A two-dimensional donor with Rashba and Dresselhaus couplings, in a Zeeman field

In effective atomic units, H = ½p² + 2σ_xp_y − 0.25σ_z − 1/r, with Pauli matrices σ. The Rashba and Dresselhaus constants are 1 and 1, with x along [110]. Enclose E, the lowest level with J_z = L_z + σ_z/2 ≡ 1/2 mod 2, in the 2D continuum.

Bounds, including intermediate ones, are rounded outwards (lower ones down, upper ones up). Gaps and percentages come from the printed numbers.

Without the attraction, H₀ has the lowest band ½p² − √((2p_y)² + 0.25²). At its minimum the spin makes an angle with the field whose cosine is 0.0625, and the energy is E₀ = −2²/2 − 0.25²/8 = −257/128.

Absorbing the coupling into a matrix gauge field costs at most 4/2, so the diamagnetic inequality gives E ≥ −2 − 2 − 0.25 = −4.25. Giving 0.25p² to the attraction puts its lowest level in this sector, n = 1/2, at −2/0.5. Then the band of H₀ − 0.25p² starts at −2²/1 − 0.5·0.25²/8 ≥ −4.004. Together, E ≥ −8.004. From above, the trial function e^(−λr) with n, m, spin = 1/2, 0, ↑ has ⟨H⟩ = 0.5λ² − 2λ − 0.25, and λ = 2 gives E ≤ −2.25.

To prove E ≥ ε, show that H − ε has no negative eigenvalue. For a share t of the kinetic energy, write H − ε = [t(p² + λ²)/2 − 1/r] + W. The bracket is diagonal in the Sturmians, which are Coulomb functions with the common exponent λ and ⟨1/r⟩ = 1. Its entries are tλn − 1, with n = radial nodes + |m| + ½, so only the first few are negative. If W ≥ 0, then W ≥ WP(PWP)⁻¹PW for any projector P (Aronszajn), and with P on a few Sturmians that leaves a finite matrix. For one function φ, with w = ⟨s, Wφ⟩ on each Sturmian s, the determinant changes sign, so that one negative eigenvalue is lifted, if ⟨φ, Wφ⟩ + Σw²/(tλn − 1) < 0. Sturmians left out of a table have w = 0.

Take t = 0.39, λ = 3 and ε = −5.2. Then the band of H₀ − 0.195p² starts at −2²/1.22 − 0.61·0.25²/8 ≥ −3.28346. That is at least ε + tλ²/2 = −3.445, so W ≥ 0. For the single Sturmian φ with n, m, spin = 1/2, 0, ↑,
  Wφ = [0.915/r + 0.7 + 2σ_xp_y − 0.25σ_z]φ.
The table has each operator's element between s and φ at λ = 1. By scaling, w is their sum with the weights 0.7/3 ≈ 0.23333, 2 and −0.25/3 ≈ −0.083333, plus 0.915 for s = φ.
s (n, m, spin) | overlap | σ_xp_y | σ_z | w | tλn − 1 | w²/(tλn − 1)
1/2, 0, ↑ | 1/2 | 0 | 1/2 | 0.9900 | −0.415 | −2.362
3/2, 0, ↑ | −1/2 | 0 | −1/2 | −0.07500 | 0.755 | 0.0075
3/2, 1, ↓ | 0 | √2/4 | 0 | 0.7071 | 0.755 | 0.6622
3/2, −1, ↓ | 0 | −√2/4 | 0 | −0.7071 | 0.755 | 0.6622
The last column and ⟨φ, Wφ⟩ = 0.9900 add up to −0.040 < 0. That lifts the bracket's only negative entry, so E ≥ −5.2.

A mixture φ = Σ c·s does better, at t = 0.31, λ = 3 and ε = −4.39. Then the band of H₀ − 0.155p² starts at −2²/1.38 − 0.69·0.25²/8 ≥ −2.90395. That covers ε + tλ²/2 = −2.995. With ⟨X⟩ for ⟨s, Xφ⟩ at λ = 3,
  w = ⟨s, Wφ⟩ = 2.07·n·c − 0.11⟨1⟩ + 2⟨σ_xp_y⟩ − 0.25⟨σ_z⟩.
s (n, m, spin) | c | ⟨1⟩ | ⟨σ_xp_y⟩ | ⟨σ_z⟩ | w | tλn − 1 | w²/(tλn − 1)
1/2, 0, ↑ | 6 | 1.000 | −0.7071 | 1.000 | 4.436 | −0.535 | −36.78
3/2, 0, ↑ | 0 | −1.000 | 0 | −1.000 | 0.3600 | 0.395 | 0.3281
3/2, 1, ↓ | −1 | −0.5000 | 2.121 | 0.5000 | 1.067 | 0.395 | 2.882
3/2, −1, ↓ | 1 | 0.5000 | −2.121 | −0.5000 | −1.067 | 0.395 | 2.882
5/2, 0, ↑ | 0 | 0 | 0.7071 | 0 | 1.414 | 1.325 | 1.509
5/2, 1, ↓ | 0 | 0.2887 | 0 | −0.2887 | 0.04042 | 1.325 | 0.0012
5/2, −1, ↓ | 0 | −0.2887 | 0 | 0.2887 | −0.04042 | 1.325 | 0.0012
5/2, 2, ↑ | 0 | 0 | −0.8660 | 0 | −1.732 | 1.325 | 2.264
5/2, −2, ↑ | 0 | 0 | −0.8660 | 0 | −1.732 | 1.325 | 2.264
Here Σ cw = 24.48 and the last column sums to −24.65. Their total is negative, so E ≥ −4.39.

Now P takes all Sturmians with n ≤ N. The upper bound is Rayleigh–Ritz's in the same shells, with its own λ, and both are checked in interval arithmetic.
N | functions | λ | t | lower | upper | gap/binding | seconds, given λ
1/2 | 1 | 3 | 0.39 | −5.2 | −2.2 | 1.4 | 0.009
3/2 | 4 | 2.9 | 0.32 | −4.37 | −3.68 | 0.33 | 0.009
5/2 | 9 | 2.9 | 0.3 | −4.159 | −4.006 | 0.073 | 0.009
9/2 | 25 | 2.9 | 0.296 | −4.0986 | −4.0922 | 0.0031 | 0.01
13/2 | 49 | 2.9 | 0.296 | −4.096296 | −4.09605 | 1.2e-4 | 0.02
19/2 | 100 | 2.9 | 0.296 | −4.0962128 | −4.0962113 | 7.2e-7 | 0.03
The binding energy obeys 2.0883988 ≤ E₀ − E ≤ 2.0884003, and relative gaps use its lower end. The earlier lower bounds fall short of the best upper one by 7.4% (diamagnetic inequality), 187% (shared kinetic energy), 53% (one-function projection) and 14% (mixture).

Perturbation theory from −2 adds −0.25 at first order, and −2 (|m| = 1) at second order. Its total, −4.250, is below the best lower bound by 7.4% of the binding energy.

Keeping only the lowest angular momenta, at N = 13/2 and the same λ, with t searched afresh:
max abs(m) | its weight in ψ at N = 19/2 (uncertified) | lower | upper
0 | 0.6432 | −5.04 | −2.2
1 | 0.2808 | −4.32 | −3.77
2 | 0.0622 | −4.145 | −4.037
3 | 0.0111 | −4.1044 | −4.085
4 | 0.0022 | −4.0978 | −4.0941

The best Ritz function's moments (uncertified), with the first trial's in brackets, are ⟨1/r⟩ ≈ 4.13 (4.00), ⟨r⟩ ≈ 0.482 (0.500), ⟨σ_xp_y⟩ ≈ −1.93 (0) and ⟨σ_z⟩ ≈ 0.415 (1.00).

Other levels, bounded the same way:
sector | level | lower | upper | level − E ≥ | ≤
J_z ≡ −1/2 mod 2 | 1 | −3.9198 | −3.9197 | 0.1764 | 0.1766

The sector's lowest level of H + gσ_z is concave in g, and its slope is the mean ⟨σ_z⟩. So the chords between lower bounds at ±g and E ≤ −4.0962113 enclose that mean.
g | lower at g | lower at −g | mean ≥ | ≤
0.07 | −4.0677224 | −4.1258726 | 0.406 | 0.424
0.007 | −4.0933109 | −4.0991267 | 0.4143 | 0.4165
0.0008 | −4.0958807 | −4.0965453 | 0.4132 | 0.4175